The scattering length of the potential e^(−r) + 10e^(−2r) in the s wave, bounded by its Born series

In the continuum in three dimensions, H = −∇² + g v(r) (ħ = 1, mass ½), with v(r) = e^(−r) + 10e^(−2r). At zero energy and ℓ = 0 the radial function R approaches 1 − a/r. How tightly do N Born terms confine a at g = −0.39 and g = 5, and what changes with v multiplied by e^(−r)?

Bounds are rounded outwards (lower ones down, upper ones up), as is the limit on the eigenvalues x, but coefficients in formulas go to the nearest. Percentages, except shares of μ, come from the printed numbers.

Expand r R = Σ(−g)ⁿfₙ from the free solution f₀ = r. Later orders are bounded and solve −fₙ₊₁″ = v fₙ with fₙ₊₁(0) = 0. Then a = m₀g − m₁g² + m₂g³ − …, with mₙ = fₙ₊₁(∞).

v f₀ = r e^(−r) + 10r e^(−2r)
f₁ = 9/2 − (2 + r)e^(−r) − (5/2 + 5r/2)e^(−2r)
m₀ = 9/2 = 4.5
v f₁ = 9e^(−r)/2 + (43 − r)e^(−2r) − (45/2 + 25r/2)e^(−3r) − (25 + 25r)e^(−4r)
f₂ = 7975/864 − 9e^(−r)/2 − (21/2 − r/4)e^(−2r) + (185/54 + 25r/18)e^(−3r) + (75/32 + 25r/16)e^(−4r)
m₁ = 7975/864 ≈ 9.230324
v f₂ = 7975e^(−r)/864 + 37931e^(−2r)/432 − (111/2 − r/4)e^(−3r) − (5485/54 − 35r/9)e^(−4r) + (31625/864 + 2225r/144)e^(−5r) + (375/16 + 125r/8)e^(−6r)
f₃ = 30691/1440 − 7975e^(−r)/864 − 37931e^(−2r)/1728 + (166/27 − r/36)e^(−3r) + (1345/216 − 35r/144)e^(−4r) − (7393/4320 + 89r/144)e^(−5r) − (1375/1728 + 125r/288)e^(−6r)
m₂ = 30691/1440 ≈ 21.31319
m₃ ≈ 50.06641, m₄ ≈ 117.9735, m₅ ≈ 278.1512, m₆ ≈ 655.8861

These are moments of a positive measure μ on the eigenvalues x of the Birman–Schwinger kernel K = √v (−∇²)⁻¹ √v, and a = ∫ g dμ/(1 + gx). Here Tr K = 7/2 = 3.5 and Tr K² = 421/72 ≈ 5.8472, which exceeds each x², so 0 < x < 1/0.41. For g > −0.41, Jensen's inequality for dμ shows that (9g/2)/(1 + 7975g/3888) is below a for repulsion and above it for attraction. For x dμ it gives a ≤ 9g/2 − (7975g²/864)/(1 + 92073g/39875). For (1 − 0.41x)dμ, whose mean is (m₁ − 0.41m₂)/(m₀ − 0.41m₁) = 212507/309125, it gives a ≥ 0.996408g/(1 + 212507g/309125) + 3.50359g/(1 + 100g/41). With m₀m₂ − m₁² = 39976699/3732480, m₀m₃ − m₁m₂ ≈ 28.571 and m₁m₃ − m₂² ≈ 7.8769, the two-point Gauss rule sharpens the first formula to (9g/2 + 2.77381g²)/(1 + 2.66758g + 0.735440g²). Decimals are shown rounded, while these formulas, the Born sums and the bounds use unrounded ones. The tables use such rules for N moments, fixing nodes at the ends of the range as needed (Radau, Lobatto), and gaps are relative to a as found by direct integration.

At g = −0.39 the sector has no bound state, since 0.39 < 0.41:
N | Born sum | lower | upper | gap
1 | −1.755 | −36.0 | −1.7 | 182%
2 | −3.159 | −30.6 | −8.7 | 116%
3 | −4.423 | −28.6 | −15.8 | 68%
4 | −5.581 | −26.7 | −18.64 | 43%
5 | −6.646 | −21.2 | −18.816 | 13%
6 | −7.625 | −19.03 | −18.82693 | 1.1%
7 | −8.525 | −18.8324 | −18.8272127 | 0.028%
Direct integration (uncertified) gives −18.8272214, so the four-term sum misses by 70% and the Gauss rule by 0.99%.

At g = 5 the series diverges, its radius being below m₀/m₁ ≈ 0.4875:
N | Born sum | lower | upper | gap
1 | 22.50 | 1.70 | 22.5 | 704%
2 | −208.3 | 1.99 | 5.02 | 103%
3 | 2456 | 2.45 | 4.11 | 56%
4 | −28840 | 2.80 | 3.75 | 32%
5 | 339800 | 2.82 | 3.029 | 7.1%
6 | −4006000 | 2.945 | 3.019 | 2.5%
7 | 4.723×10⁷ | 2.9467 | 2.9586 | 0.40%
Direct integration (uncertified) gives 2.9557, so the upper bound has 84% of the slack at N = 4.

With v multiplied by e^(−r):
v f₀ = r e^(−2r) + 10r e^(−3r)
f₁ = 107/108 − (1/4 + r/4)e^(−2r) − (20/27 + 10r/9)e^(−3r)
m₀ = 107/108 ≈ 0.9907407
v f₁ = 107e^(−2r)/108 + 535e^(−3r)/54 − (1/4 + r/4)e^(−4r) − (175/54 + 65r/18)e^(−5r) − (200/27 + 100r/9)e^(−6r)
f₂ = 644647/777600 − 107e^(−2r)/432 − 535e^(−3r)/486 + (3/128 + r/64)e^(−4r) + (253/1350 + 13r/90)e^(−5r) + (25/81 + 25r/81)e^(−6r)
m₁ = 644647/777600 ≈ 0.8290213
m₂ ≈ 0.7626999, m₃ ≈ 0.7111413
Now Tr K = 49/36 ≈ 1.3611 and Tr K² = 11861/12960 ≈ 0.91520, so 0 < x < 1/1.04. For g > −1.04, 0.180997g/(1 + 0.278577g) + 0.809744g/(1 + 25g/26) ≤ a ≤ 107g/108 − (644647g²/777600)/(1 + 0.920000g). At g = −0.39 that is −0.58448 ≤ a ≤ −0.58304, around the integrated −0.5836154, a gap of 0.25% instead of 68%. The Gauss rule (107g/108 + 0.218249g²)/(1 + 1.05706g + 0.114686g²) gives a ≤ −0.5836061. Numerically, the largest x is 1/1.069 instead of 1/0.4241, and its share of μ 88% instead of 85%.